Three different atoms in a one-dimensional trap

Atoms A, B and C of masses 6, 1 and 2 move on a continuous line, each in a harmonic trap with ħ = ω = 1. Pairs repel by gδ(x − x′), with g(AB) = 0, g(AC) = 3 and g(BC) = 3. E is the second level of odd parity of the internal motion, without the centre of mass's ½.

Bounds are rounded outwards (lower ones down, upper ones up); a tiny safety margin can shift even round values. Gaps come from the printed numbers.

In mass-scaled coordinates this is a plane oscillator, where a pair of reduced mass μ makes a δ line of strength γ = g√μ: 3√(3/2) = 3.6742 for AC and 3√(2/3) = 2.4495 for BC. Each ordering fills a wedge of angle φ, with cos²φ = (6/7) × (3/2)/6² = 1/28 (79.11°) for BAC, cos²φ = (6/7) × (2/3)/1² = 4/7 (40.89°) for ABC and cos²φ = (3/2) × (2/3)/2² = 1/4 (60.00°) for ACB. Free levels are 2, 2, 4, 4, 4, 4, 6, 6, …, and hard cores on all three pairs give 1 + 180°/60.00° in ACB, so 2 ≤ E ≤ 4.

In the free states with (1, 0) and (0, 1) quanta along and across AB, √π V = 3.6742 × [[1/28, 0.1856], [0.1856, 27/28]] + 2.4495 × [[4/7, −0.4949], [−0.4949, 3/7]] ≈ [[1.531, −0.530], [−0.530, 4.593]], with eigenvalues 1.442 and 4.682, so first order estimates 2 + 4.682/√π = 4.642, beyond even the hard-core value.

Weinstein weakens each line by letting it act on only n Hermite modes. With G their free resolvent, each negative eigenvalue of 1/γ + G(ε) is a level lifted above ε. Take ε = 3.17 and the mode x exp(−x²/2), which leaves 1.67 for the motion across. On one line G = Γ(−0.585)/2Γ(−0.085) = 0.14685. Between lines whose directions differ by θ, √π G = Σⱼ C(2j, j) 4⁻ʲ cos²ʲ⁻¹θ (cos²θ − 2j sin²θ)/(2j + 2 − ε):
AC and BC, θ = 180° − 60.00°: −√(1/4) × [−1/1.17 − (5/8)/0.83 − (33/128)/2.83 − (85/1024)/4.83 − 0.0246/6.83 + …], so the whole series gives G = 0.48538.
On AC and BC, 1/γ + G = [[0.27217 + 0.14685, 0.48538], [0.48538, 0.40825 + 0.14685]], with eigenvalues −0.0031 and 0.977. Of two free levels under 3.17, one can stay, so E ≥ 3.17. At 3.22, [[0.463, 0.490], [0.490, 0.599]] lifts zero of two, too few.

Rayleigh–Ritz with polynomials in each wedge's polar coordinates gives upper bounds. Gaps are relative to the shift from 2, about 1.24.
n | trial functions | lower | upper | gap | time
1 | 6 | 3.17 | 3.67 | 40% | 50 ms
2 | 18 | 3.237 | 3.251 | 1.1% | 60 ms
4 | 60 | 3.24146 | 3.24197 | 0.041% | 60 ms
8 | 126 | 3.241889 | 3.241954 | 0.0052% | 80 ms
16 | 270 | 3.2419440 | 3.2419535 | 0.00077% | 0.18 s
32 | 432 | 3.2419519 | 3.2419535 | 0.00013% | 0.36 s
So 3.2419519 ≤ E ≤ 3.2419535. Eight modes give 2.638 without AC (whose trial ⟨V⟩ is 0.245) and 2.735 without BC (whose trial ⟨V⟩ is 0.285).

The same methods enclose the other low levels of this symmetry.
level | free | bounds (lower at n = 8) | all cores hard
lowest | 2 | [2.319011, 2.319060] | 1 + 180°/79.11° ≈ 3.275 in BAC
third | 4 | [4.000000, 4.000001] | 3 + 180°/79.11° ≈ 5.275 in BAC
fourth | 4 | [4.28741, 4.28755] | 1 + 180°/40.89° ≈ 5.402 in ABC
fifth | 4 | [5.076159, 5.076161] | 1 + 360°/79.11° ≈ 5.551 in BAC
sixth | 4 | [5.14482, 5.14507] | 3 + 180°/60.00° ≈ 6.000 in ACB

Scaling all couplings:
g(AC), g(BC) | lower at n = 16 | upper
0.3, 0.3 | 2.2401348 | 2.2401350
1.5, 1.5 | 2.8607097 | 2.8607140
6, 6 | 3.561487 | 3.561501
30, 30 | 3.904155 | 3.904166